A two-dimensional donor with Rashba and Dresselhaus couplings, in an in-plane Zeeman field

In effective atomic units, H = ½p² + 1.25σ_xp_y − 0.75σ_yp_x − ½σ_x − 1/r, with Pauli matrices σ. The Rashba and Dresselhaus constants are 1 and 0.25, with x along [110]. Enclose E, the second level with even parity under x → −x combined with σ_x, in the 2D continuum.

Bounds are rounded outwards (lower ones down, upper ones up). Gaps and percentages come from the printed numbers.

Without the attraction, H₀ has the lowest band ½p² − √((1.25p_y − 0.5)² + (0.75p_x)²). At its minimum the spin lies along the field, and the energy is E₀ = −1.25²/2 − 0.5 = −41/32. Below, a label (m, spin) stands for its normalized projection on the mirror sector, so that m = 0 with ↑ has the spinor (|↑⟩ + |↓⟩)/√2.

Giving 0.17p² to the attraction puts its second level in this sector, n = 3/2, at −(2/9)/0.34. Then the band of H₀ − 0.17p² starts at −1.25²/1.32 − 0.5 = −889/528. Together, E ≥ −2.3374.

To prove E ≥ ε, show that H − ε has at most one negative eigenvalue. For a share t of the kinetic energy, write H − ε = [t(p² + λ²)/2 − 1/r] + W. The bracket is diagonal in the Sturmians, which are Coulomb functions with the common exponent λ and ⟨1/r⟩ = 1. Its entries are tλn − 1, with n = radial nodes + |m| + ½, so only the first few are negative. If W ≥ 0, then W ≥ WP(PWP)⁻¹PW for any projector P (Aronszajn), and with P on a few Sturmians that leaves a finite matrix.

Now P takes all Sturmians with n ≤ N. The upper bound is Rayleigh–Ritz's in the same shells, with its own λ, and both are checked in interval arithmetic.
N | functions | λ | t | lower | upper | gap/binding | seconds, given λ
3/2 | 4 | 1.8 | 0.26 | −1.98 | −0.72 | 4.8 | 0.009
5/2 | 9 | 1.5 | 0.24 | −1.80 | −1.17 | 2.4 | 0.01
9/2 | 25 | 1.5 | 0.162 | −1.622 | −1.452 | 0.65 | 0.01
13/2 | 49 | 1.5 | 0.137 | −1.561 | −1.523 | 0.14 | 0.02
19/2 | 100 | 1.5 | 0.13 | −1.5455 | −1.5420 | 0.013 | 0.02
27/2 | 196 | 1.5 | 0.129 | −1.543855 | −1.543762 | 3.5e-4 | 0.08
39/2 | 400 | 1.5 | 0.129 | −1.54381295 | −1.54381266 | 1.1e-6 | 0.3
49/2 | 625 | 1.5 | 0.12 | −1.5438128242 | −1.5438128219 | 8.8e-9 | 0.5
The binding energy obeys 0.2625628219 ≤ E₀ − E ≤ 0.2625628242, and relative gaps use its lower end. The earlier lower bound falls short of the best upper one by 302% (shared kinetic energy).

Keeping only the lowest angular momenta, at N = 27/2 and the same λ, with t searched afresh:
max abs(m) | its weight in ψ at N = 49/2 (uncertified) | lower | upper
0 | 0.0841 | −2.43 | −0.72
1 | 0.1895 | −1.93 | −1.31
2 | 0.2768 | −1.71 | −1.452
3 | 0.2127 | −1.633 | −1.496
4 | 0.1270 | −1.591 | −1.512

The best Ritz function's moments (uncertified) are ⟨1/r⟩ ≈ 0.527, ⟨r⟩ ≈ 2.86, ⟨σ_xp_y⟩ ≈ −1.20, ⟨σ_yp_x⟩ ≈ 0.135 and ⟨σ_x⟩ ≈ 0.958.

Other levels, bounded the same way:
sector | level | lower | upper | level − E ≥ | ≤
odd mirror parity | 1 | −2.52647 | −2.52646 | −0.98266 | −0.98264
even mirror parity | 1 | −3.42912 | −3.42903 | −1.88531 | −1.88521

Varying the Zeeman field:
Zeeman field | E₀ | binding at least | at most
0 | −0.78125 | 0.37420 | 0.37421
0.25 | −33/32 | 0.27899 | 0.27900
0.5 | −41/32 | 0.26256 | 0.26257
1 | −57/32 | 0.24973 | 0.24974
2 | −89/32 | 0.23998 | 0.23999